Metropolis dynamics of the antiferromagnetic Ising chain in a field

Each site of an infinite chain has a spin + or −. A configuration's weight has a factor 1/2 for each pair of equal neighbours and 6 for each + spin. Each site flips at the rate min(1, new weight/old weight). Bound the generator's gap Δ in equilibrium.

All bounds are rounded outwards (lower ones down, upper ones up), and the certificate's g − Σa is rounded down. The percentage width comes from the printed bounds, as does the percentage after “at least”, which is rounded down.

Minus the generator is H = Σhᵢ, where hᵢ flips site i (the dot), and is a projector times the sum g of its two rates:
context | + → − | − → + | g
+·+ | 2/3 | 1 | 5/3
+·− −·+ | 1/6 | 1 | 7/6
−·− | 1/24 | 1 | 25/24

Path coupling gives Δ ≥ κ if a one-site difference between two copies always heals faster, by κ, than it spreads. It spreads to a neighbour at the difference of that neighbour's two flip rates. The worst contexts, one for each net rate:
context | healing rate | spreading rates at offsets −1,1 | net
−+·+− | 5/3 | 1/8, 1/8 | 17/12
++·+− | 5/3 | 1/2, 1/8 | 25/24
++·++ | 5/3 | 1/2, 1/2 | 2/3
So Δ ≥ 2/3. Taking each rate at its worst over all contexts, as Dobrushin does, leaves only 25/24 − 1/2 − 1/2 = 1/24.

On 2 free sites (in parentheses) between fixed ones, the nonzero blocks of H are
+(++,+−,−+,−−)+: [[8,−4,−4,0], [−6,7,0,−1], [−6,0,7,−1], [0,−6,−6,12]]/6, eigenvalues 0, 7/6, 11/6, 8/3
+(++,+−,−+,−−)− (and 1 more with this spectrum): [[20,−4,−16,0], [−24,28,0,−4], [−24,0,25,−1], [0,−24,−24,48]]/24, characteristic polynomial x(864x³ − 4356x² + 6996x − 3551), eigenvalues 0, 1.06, 1.69, 2.29
−(++,+−,−+,−−)−: [[8,−4,−4,0], [−24,25,0,−1], [−24,0,25,−1], [0,−24,−24,48]]/24, characteristic polynomial x(24x − 25)(72x² − 243x + 193), eigenvalues 0, 25/24, (81 − √385)/48, (81 + √385)/48

On 3 free sites, the nonzero blocks of H are
+(+++,++−,+−+,+−−,−++,−+−,−−+,−−−)+: [[48,−16,−16,0,−16,0,0,0], [−24,44,0,−4,0,−16,0,0], [−24,0,32,−4,0,0,−4,0], [0,−24,−24,52,0,0,0,−4], [−24,0,0,0,44,−16,−4,0], [0,−24,0,0,−24,49,0,−1], [0,0,−24,0,−24,0,52,−4], [0,0,0,−24,0,−24,−24,72]]/24, eigenvalues 0, 1.03, (12 − √7)/6, 1.87, (12 + √7)/6, …
+(+++,++−,+−+,+−−,−++,−+−,−−+,−−−)− (and 1 more with this spectrum): [[36,−4,−16,0,−16,0,0,0], [−24,44,0,−4,0,−16,0,0], [−24,0,29,−1,0,0,−4,0], [0,−24,−24,52,0,0,0,−4], [−24,0,0,0,32,−4,−4,0], [0,−24,0,0,−24,49,0,−1], [0,0,−24,0,−24,0,49,−1], [0,0,0,−24,0,−24,−24,72]]/24, eigenvalues 0, 1.01, 1.28, 1.83, 2.15, …
−(+++,++−,+−+,+−−,−++,−+−,−−+,−−−)−: [[24,−4,−16,0,−4,0,0,0], [−24,32,0,−4,0,−4,0,0], [−24,0,26,−1,0,0,−1,0], [0,−24,−24,49,0,0,0,−1], [−24,0,0,0,32,−4,−4,0], [0,−24,0,0,−24,49,0,−1], [0,0,−24,0,−24,0,49,−1], [0,0,0,−24,0,−24,−24,72]]/24, eigenvalues 0, 1.00, (81 − √673)/48, 1.71, 2.12, …

A short certificate, checked exactly, is M = {h₁,h₂} + ΣᵢΣ_P aᵢ(P) g(P) Pᵢ ≥ 0, where h = Σg(P) P, with one projector P for each context:
context | g | a₁, a₂ | g − Σa
+·+ | 5/3 | 0.45, 0.46 | 0.756
+·− | 7/6 | 0.29, 0.12 | 0.756
−·+ | 7/6 | 0.12, 0.29 | 0.756
−·− | 25/24 | 0.15, 0.14 | 0.751
The anticommutators have total weight 1 at distance 1, as in H², and farther terms commute and have products ≥ 0. So the translates of M add up to at most H² − 0.751H, and Δ ≥ 0.751.

The transfer matrix on +, − is [[6,2], [12,1]]/2. From (x + 1)(2x − 9) = 0 its top eigenvalue is 9/2, with left vector (4, 1) and right (2, 3). So P(++) = 16/33, P(+−) = 8/33, P(−+) = 8/33, P(−−) = 1/33.

Upper bounds. A test function Σₓe^(ikx)uₓ gives Δ ≤ f/S, its Dirichlet form over its variance, per site. Below, [w] is 1 where the string w occurs and 0 elsewhere. For u = spin at k = π, f sums probability × rate × |change|² over one direction of each move that contributes: (−→+) 3/11 × 1 × 4. S is the Fourier sum of the covariances at all distances, and both come from unrounded values. The best few distinct bounds from each length of string, with k the best multiple of π/2 or π/3 for each u:
u | mean | covariance at distance 0, 1, … | k | S | f | Δ ≤
spin | 5/11 | 96/121, −64/363, 128/3267 | π | 96/77 | 12/11 | 7/8
[++] | 16/33 | 272/1089, 32/363, −64/3267 | 2π/3 | 1264/6633 | 80/297 | 335/237
[+−] | 8/33 | 200/1089, −64/1089, 128/9801 | π | 232/693 | 97/297 | 679/696
[+++] | 32/99 | 2144/9801, 1088/9801, 128/3267 | π | 608/6237 | 416/2673 | 91/57
[+−+] | 64/297 | 0.169, −0.0464, 512/29403 | π | 0.307 | 0.275 | 0.896
[++−+] | 128/891 | 0.123, −0.0206, −0.0206, 0.00774 | π | 0.1031 | 0.1628 | 1.58
Optimizing u on 2, 3, 4, 7, 9 sites (2, 4, 8, 64, 256 parameters, 0.5 s) gives Δ ≤ 7/8, 0.867855, 0.867854, 0.867854, 0.867854 at k = π.

Lower bounds. Let εₘ be the least nonzero level of m consecutive terms with the worst fixed boundary. Terms more than 1 apart commute, so their products are ≥ 0, and ‖h‖ ≤ 5/3. Squaring the block and adding its translates, as Knabe did, then gives Δ ≥ (mεₘ − 5/3)/(m − 1). Gosset and Mozgunov's weights j(m + 1 − j) on the terms give (28/27)(ε₆ − 5/28) at m = 6. More flexibly, a semidefinite program makes Σᵢⱼhᵢhⱼ/(m − |i − j|) − γΣhᵢ/m + Y⊗1 − 1⊗Y ≥ 0 on the block, where Y acts on the excited states of m − 1 terms, within each class of strings that they connect. Over all translates Y cancels and only distant products are missing, so H² ≥ γH and Δ ≥ γ.
m | largest matrix | εₘ ≥ | that boundary | Knabe | Gosset–Mozgunov | unknowns in Y | γ | seconds
2 | 4 | 25/24 | −…− | 5/12 | 5/12 | 4 | 0.761 | 0.02
3 | 8 | 0.9998 | −…− | 0.666 | 0.694 | 24 | 0.8603 | 0.03
4 | 16 | 0.9698 | −…− | 0.737 | 0.757 | 112 | 0.867840 | 0.04
5 | 32 | 0.9441 | +…+ | 0.763 | 0.772 | – | not run | <0.01
6 | 64 | 0.9247 | +…+ | 0.776 | 0.773 | – | not run | 0.01
7 | 128 | 0.9119 | +…+ | 0.786 | 0.773 | – | not run | 0.04
8 | 256 | 0.9030 | +…+ | 0.793 | 0.771 | – | not run | 0.1

What mattered at m = 4. Each version of that inequality is limited by a worst block state (uncertified), whose products at distance 0, 1, … add up to about the best γ, in units of its energy. With Y = 0 it has 14, 36, 36, 14% of its energy on successive terms, whereas Y forces equal shares.
version | % of its energy in the leading contexts | products by distance | γ
Y = 0 | +·+: 79, +·−: 10, −·+: 10, −·−: 1 | 1.560, −0.786, 0.014, ≈0 | 0.788
no products beyond distance 1 | +·+: 76, +·−: 11, −·+: 11, −·−: 2 | 1.544, −0.732 | 0.811
full | +·+: 77, +·−: 11, −·+: 11, −·−: 1 | 1.553, −0.702, 0.017, ≈0 | 0.867840

So 0.867840 ≤ Δ ≤ 0.867854, a width of 0.0016% of the upper bound. The level ε₈ exceeds Δ by at least 4.0%.